Rydberg blockade on a 20-site patch of the honeycomb lattice, at detuning Δ = −1

20 atoms sit on a triangular grid of spacing 1 (dots are empty):
   .   1   .   2   .
 3   .   4   5   .   6
   7   8   .   9  10
11   .  12  13   .  14
  15  16   .  17  18
 .   .  19  20   .   .
A radius of 2.3 blockades 78 pairs. No such pair may be doubly excited. In units of half the Rabi frequency, H = −Σ σˣᵢ − Δk on the allowed configurations, where k counts excited atoms and Δ = −1. Bound the lowest energy E₀.

Bounds, including those on Hψ/ψ, ⟨k⟩ and the cliques' levels, are rounded outwards (lower ones down, upper ones up). Widths come from the printed bounds.

Keeping the blockade only inside the cliques {1,3,4,7,8}, {2,5,6,9,10}, {11,15}, {12,13,16,17,19,20}, {14,18} enlarges the space, which can only lower the energy. Each clique is then a superatom whose drive grows as √size, with lowest level −(−1 + √(1 + 4×6))/2 = −2, −(−1 + √(1 + 4×5))/2 > −1.792 and −(−1 + √(1 + 4×2))/2 = −1, so E₀ ≥ −2 − 2×1.792 − 2×1 = −7.584.

Off-diagonal elements are ≤ 0, so E₀ ≥ min Hψ/ψ for any ψ > 0 (Barta). The N(k) configurations with k excitations leave at most F(k) atoms free to be excited. Take ψ = 0.39ᵏ. Then Hψ/ψ (last column) is lowest for an excited set that leaves the most free:
k | N | such a set | its free atoms | F | −k/0.39 + k − 0.39F ≥
0 | 1 | {} | {1…20} | 20 | −7.8
1 | 20 | {3} | {2,5,6,9,10,12…20} | 14 | −7.03
2 | 112 | {3,15} | {2,5,6,9,10,13,14,17,18,20} | 10 | −7.03
3 | 200 | {3,15,20} | {2,5,6,9,10,14} | 6 | −7.04
4 | 89 | {3,14,15,20} | {2,5} | 2 | −7.04
5 | 4 | {1,6,11,18,19} | {} | 0 | −7.83
So this ψ gives E₀ ≥ −7.83. From above, ψ = 0.3ᵏ weights the rows by N×0.09ᵏ, mostly k = 0 (25.9%), k = 1 (46.6%), k = 2 (23.5%) and k = 3 (3.8%). The unrounded weights give ⟨k⟩ ≥ 1.056, so E₀ ≤ −(−1 + 2/0.3)⟨k⟩ ≤ −5.98.

Now let ψ be any function of k. Barta gives E₀ ≥ −7.13 if every ratio r(k) = ψ(k+1)/ψ(k) has F(k)r(k) ≤ 7.13 + k − k/r(k−1). Rounding each down:
  r(0) = 7.13/20 → 0.356
  r(1) = (7.13 + 1 − 1/0.356)/14 → 0.38
  r(2) = (7.13 + 2 − 2/0.38)/10 → 0.386
  r(3) = (7.13 + 3 − 3/0.386)/6 → 0.392
  r(4) = (7.13 + 4 − 4/0.392)/2 → 0.462
and finally 7.13 + 5 − 5/0.462 ≈ 1.3 ≥ 0. This is a tridiagonal eigenproblem with squared off-diagonals (k+1)F(k) = 20, 28, 30, 24, 10. Rayleigh's upper bound replaces F(k) by its mean (k+1)N(k+1)/N(k), giving 20, 2²×112/20 ≈ 22.4, 3²×200/112 ≈ 16.1, 4²×89/200 ≈ 7.12, 5²×4/89 ≈ 1.12.

Or each excited atom brings its own factor:
atoms | neighbours | factor | true occupation ≈
3, 6 | 3: {1,4,7,8,11} | 0.42 | 0.09
1, 2 | 1: {2,3,4,5,7,8} | 0.4 | 0.08
11, 14 | 11: {3,7,8,12,15,16} | 0.42 | 0.08
15, 18 | 15: {7,8,11,12,16,19} | 0.42 | 0.08
19, 20 | 19: {12,13,15,16,17,20} | 0.42 | 0.09
7, 10 | 7: {1,3,4,8,11,12,15,16} | 0.27 | 0.04
4, 5 | 4: {1,2,3,5,7,8,9,12,13} | 0.4 | 0.05
16, 17 | 16: {7,8,11,12,13,15,17,19,20} | 0.27 | 0.04
8, 9 | 8: {1,3,4,5,7,9,11,12,13,15,16} | 0.27 | 0.03
12, 13 | 12: {4,5,7,8,9,11,13,15,16,17,19,20} | 0.27 | 0.03
Of the 426 configurations, none is worse than the first of these three:
  none excited, all free: −4×0.4 − 8×0.42 − 8×0.27 ≥ −7.120
  {4,6,11,18,19} excited, none free: 5 − 1/0.4 − 4/0.42 ≥ −7.024
  {1,6,11,18,19} excited, none free: 5 − 1/0.4 − 4/0.42 ≥ −7.024
So E₀ ≥ −7.120, against −7.83 with one factor.

Barta's and Rayleigh's bounds, each optimized separately, with parameters counted after symmetry and widths relative to the 6.1043 that driving provably gains:
  ψ(k), from the two tridiagonal eigenvalues (5 parameters): [−7.1213, −6.0130], 18%
  a factor per excited atom (10 parameters): [−7.0623, −6.0894], 16%
  × a function of k (14 parameters): [−6.3750, −6.0956], 4.6%
  × a factor per free atom (24 parameters): [−6.1442, −6.1040], 0.66%
  × pair factors at distance 2 in the blockade graph (57 parameters, 0.1 s): [−6.1240, −6.1041], 0.33%
  eigenvector (all 426 configurations): [−6.1044, −6.1043]

Elsewhere ψ(k) gives [−3.93, −3.62] at Δ = −4, [−9.06, −7.35] at Δ = 0, [−14.77, −11.67] at Δ = 2 and [−100.51, −100.05] at Δ = 20. For large Δ the ends approach −5Δ − 10/Δ and −5Δ − 1.12/Δ.